Exact dimer ground states of a spin-(1, 1, ½, ½) chain with two dimers per cell

Each cell n ∈ ℤ has spins aₙ, bₙ, cₙ and dₙ of lengths 1, 1, ½ and ½ (ħ = 1), in that order. With Tₙ = aₙ + bₙ and Uₙ = cₙ + dₙ,

H = D + λV, D = Σₙ [0.5 Tₙ² + Uₙ²], V = Σₙ [dₙ·Tₙ₊₁ + cₙ₊₁·Uₙ].

Singlets on these dimers have energy 0. Bracket the range −λ₋ ≤ λ ≤ λ₊ in which no state is lower.

Bounds are rounded outwards (lower ones down, upper ones up). Percentages come from the printed bounds.

If C is a spin, or a sum of spins, outside a dimer of total spin T, and has length at most ℓ, then −r T²/2 ≤ C·T ≤ ℓ T²/2, with r = 1 for ℓ = ½ and ℓ + 1 otherwise, the triplet being the worst case. H ≥ 0 as long as each dimer's term in D pays for its terms in λV.

For λ > 0, the terms of V, grouped by dimer, obey dₙ₋₁·Tₙ ≥ −Tₙ²/2 and cₙ₊₁·Uₙ ≥ −Uₙ²/2, so λ₊ ≥ 1. H is also the sum of the translates of

0.5 T₂² + U₁² + λ[d₁·T₂ + c₂·U₁],

which on c₁…c₂ first turns negative at |λ| = 1.4020 for total spin ½, 2.0000 for 3/2 and 2.6924 for 5/2 (and no sooner for any other), so λ₊ ≥ 1.402.

Any state with ⟨λV⟩ < 0 wins once |λ| > ⟨D⟩/|⟨V⟩|. Trial states that gained little or nothing are left out. As a product state that repeats every cell, couple a₁ with b₁ to a singlet, so that ⟨a₁·b₁⟩ = −2; couple d₁ with c₂ to a singlet, so that ⟨d₁·c₂⟩ = −3/4. Per cell this has ⟨D⟩ = 3/2 and ⟨V⟩ = −3/4, so λ₊ ≤ 2. The best state of a finite run, with singlets elsewhere, gives λ₊ ≤ 1.7821 on c₁…d₂ (total spin 1), 1.6992 on c₁…b₃ (0) and 1.6323 on c₁…d₃ (0). Matrix-product states of bond dimension χ give λ₊ ≤ 2.0769/1.2852 ≤ 1.6161 (χ = 8) and 2.1186/1.3165 ≤ 1.6093 (χ = 16). Sharing each term among its copies in a cluster, equally or optimally, gives these lower bounds on λ₊:

best cluster tried of each length | equal shares | optimized | short of 1.6093 by | time
c₁…c₂ | 1.402 | 1.402 | 13% | 0.02 s
c₁…d₂ | 1.273 | 1.408 | 13% | 0.04 s
b₁…d₂ | 1.273 | 1.408 | 13% | 0.05 s
c₁…b₃ | 1.346 | 1.408 | 13% | 0.2 s
c₁…c₃ | 1.402 | 1.540 | 4.3% | 0.8 s
b₁…c₃ | 1.402 | 1.540 | 4.3% | 8 s

So 1.54 ≤ λ₊ ≤ 1.6093. The lower bound comes from the row c₁…c₃, and the upper from the state with χ = 16, by separate certificates that are not printed.

For λ < 0, the terms of −V, grouped by dimer, obey −dₙ₋₁·Tₙ ≥ −(1/2) Tₙ²/2 and −cₙ₊₁·Uₙ ≥ −(1/2) Uₙ²/2, so λ₋ ≥ 2. H is also the sum of the translates of

0.5 T₂² + U₁² + λ[d₁·T₂ + c₂·U₁],

which on c₁…c₂ first turns negative at |λ| = 3.2965 for total spin ½, 2.4853 for 3/2, 3.0000 for 5/2 and 3.3333 for 7/2, so λ₋ ≥ 2.485.

As a product state that repeats every cell, point a₁, b₁, c₁, d₁ up. Per cell this has ⟨D⟩ = 5 and ⟨V⟩ = 3/2, so λ₋ ≤ 10/3. Finite runs give λ₋ ≤ 3 on c₁…b₂ (total spin 1), 2.7460 on c₁…d₂ (1) and 2.6469 on c₁…d₃ (0). Matrix-product states give λ₋ ≤ 1.55935/0.59351 ≤ 2.6274 (χ = 8), 1.54162/0.59228 ≤ 2.6029 (χ = 16) and 1.55128/0.59761 ≤ 2.5959 (χ = 32). Clusters give these lower bounds on λ₋:

best cluster tried of each length | equal shares | optimized | short of 2.5959 by | time
c₁…c₂ | 2.485 | 2.485 | 4.3% | 0.03 s
c₁…d₂ | 2.220 | 2.4899 | 4.1% | 0.04 s
b₁…d₂ | 2.220 | 2.4899 | 4.1% | 0.05 s
c₁…b₃ | 2.318 | 2.4899 | 4.1% | 0.2 s
c₁…c₃ | 2.485 | 2.549 | 1.8% | 0.7 s
b₁…c₃ | 2.485 | 2.549 | 1.8% | 7 s

So 2.549 ≤ λ₋ ≤ 2.5959. The lower bound comes from the row c₁…c₃, and the upper from the state with χ = 32, by separate certificates that are not printed.